Borromean windows of AABC and its parts, in soft-core wells

Particles move in the three-dimensional continuum at zero total momentum, with H = Σkᵢpᵢ² + gΣxᵢⱼ v(rᵢⱼ), p = −i∇ and v(r) = 6 exp(−(r/0.4)²) − exp(−r²). Here k = ħ²/2m is 1 for A, 1/10 for B and 1 for C, and x is 0 for AA, 1 for AB, 1.8 for AC and 0 for BC. Like particles are bosons. For AAB, AAC, ABC and AABC, numbered as written, bound the critical g above which H has negative spectrum. Which can be bound while none of their parts is?

Bounds are rounded outwards (lower ones down, upper ones up), which can only narrow a proved window. The table's ratios come from the printed bounds, and are also rounded outwards.

Counting nodes at zero energy shows that p² + gv first binds at g₀ ∈ [4.928, 4.9281]. So a pair binds at g₀(kᵢ + kⱼ)/x, which is in [5.420, 5.421] for AB and [5.475, 5.476] for AC.
If the kinetic energy T is at least Σaᵢⱼpᵢⱼ², with each pᵢⱼ conjugate to rᵢⱼ, then H ≥ 0 for g ≤ g₀ min(a/x). The naive shares (kᵢ + kⱼ)/(number of bodies − 1) drop each pair's overall motion, and Hall and Post's (kᵢ + kⱼ)(mᵢ + mⱼ)/Σm do not. Better still, take a simplex with squared edges Dᵢⱼ, put (Dⱼₗ − Dᵢₗ)/2Dᵢⱼ of each spectator's pₗ into pᵢⱼ, match T whenever pᵢ = −pⱼ and the rest vanish, and tune D until a is nearly proportional to x. Shares and their equations are exact rationals, used unrounded, and decimals of a/x are rounded down. In the other direction, a trial state has negative energy above g = ⟨T⟩/⟨−Σxv⟩.

AAB. For AB, the naive a/x = 11/20 gives 2.710, and Hall and Post's 1.008 gives 4.967. Edges D₁₂ = 61 and D₁₃ = 32 give p₁₂ = (p₁ − p₂)/2 and p₁₃ = (p₁ − p₃)/2 − (29/64)p₂. Matching needs
a₁₂ + 1.8169 a₁₃ ≈ 2
(1/4) a₁₂ + 1.0022 a₁₃ ≈ 1.1
so T ≈ 0.01060 p₁₂² + 1.095 (p₁₃² + p₂₃²). Now a/x ≥ 1.094, and nothing binds up to 5.391.

AAC. For AC, the naive a/x = 5/9 gives 2.737, and Hall and Post's 20/27 gives 3.650. Edges D₁₂ = 38 and D₁₃ = 26 give p₁₂ = (p₁ − p₂)/2 and p₁₃ = (p₁ − p₃)/2 − (3/13)p₂. Matching needs
a₁₂ + (361/338) a₁₃ = 2
(1/4) a₁₂ + (725/676) a₁₃ = 2
so T = (4/363) p₁₂² + (676/363) (p₁₃² + p₂₃²). Now a/x ≥ 1.034, and nothing binds up to 5.095.

ABC. For AB and AC, the naive a/x = (11/20, 5/9) gives 2.710, and Hall and Post's (1.008, 5/27) gives only 0.912. Edges D₁₂ = 16, D₁₃ = 30 and D₂₃ = 29 give p₁₂ = (p₁ − p₂)/2 − (1/32)p₃, p₁₃ = (p₁ − p₃)/2 + (13/60)p₂ and p₂₃ = (p₂ − p₃)/2 + (7/29)p₁. Matching needs
a₁₂ + 0.0803 a₁₃ + 0.0669 a₂₃ ≈ 1.1
0.2822 a₁₂ + a₁₃ + 0.5496 a₂₃ ≈ 2
0.2197 a₁₂ + 0.5136 a₁₃ + a₂₃ ≈ 1.1
so T ≈ 0.9612 p₁₂² + 1.728 p₁₃² + 0.001265 p₂₃². Now a/x ≥ (0.9611, 0.9600), and nothing binds up to 4.730.

AABC. For AB and AC, the naive a/x = (11/30, 10/27) gives 1.806, and Hall and Post's (0.9307, 0.1709) gives only 0.842. Edges D₁₂ = 106, D₁₃ = 64, D₁₄ = 92 and D₃₄ = 75 give p₁₂ = (p₁ − p₂)/2, p₁₃ = (p₁ − p₃)/2 − (21/64)p₂ − (17/128)p₄, p₁₄ = (p₁ − p₄)/2 − (7/92)p₂ + (11/184)p₃ and p₃₄ = (p₃ − p₄)/2 + (14/75)(p₁ + p₂). Matching needs
a₁₂ + 1.3716 a₁₃ + 0.6638 a₁₄ ≈ 2
(1/4) a₁₂ + 1.0295 a₁₃ + 0.2123 a₁₄ + 0.0982 a₃₄ ≈ 1.1
(1/4) a₁₂ + 0.4386 a₁₃ + 1.1797 a₁₄ + 0.4715 a₃₄ ≈ 2
0.2697 a₁₃ + 0.6267 a₁₄ + a₃₄ ≈ 1.1
so T ≈ 0.004083 p₁₂² + 0.7775 (p₁₃² + p₂₃²) + 1.400 (p₁₄² + p₂₄²) + 0.01274 p₃₄². Now a/x ≥ (0.7775, 0.7779), and nothing binds up to 3.831.

Sums of correlated Gaussians (their number and time in brackets) give upper bounds. A cluster also has negative spectrum once any part of it does, which gives the better upper bound 5.421 for AAB (from AB). The last column is the critical g relative to the g at which one of the cluster's pairs first binds, so it is at most 1.
cluster | critical g ≥ | ≤, small basis | ≤, large basis | ratio
AAB | 5.391 | 5.449 (8, 0.1 s) | 5.427 (32, 1.1 s) | [0.994, 1.000]
AAC | 5.095 | 5.522 (8, 0.07 s) | 5.441 (32, 0.8 s) | [0.930, 0.994]
ABC | 4.730 | 5.484 (8, 0.09 s) | 5.289 (32, 0.5 s) | [0.872, 0.976]
AABC | 3.831 | 4.783 (10, 0.2 s) | 4.719 (48, 3.0 s) | [0.706, 0.871]
For AAB no window below the pair's 5.420 is proved. AAC is bound with no bound part for 5.441 < g ≤ 5.475. ABC is bound with no bound part for 5.289 < g ≤ 5.420. AABC is bound with no bound part for 4.719 < g ≤ 4.730.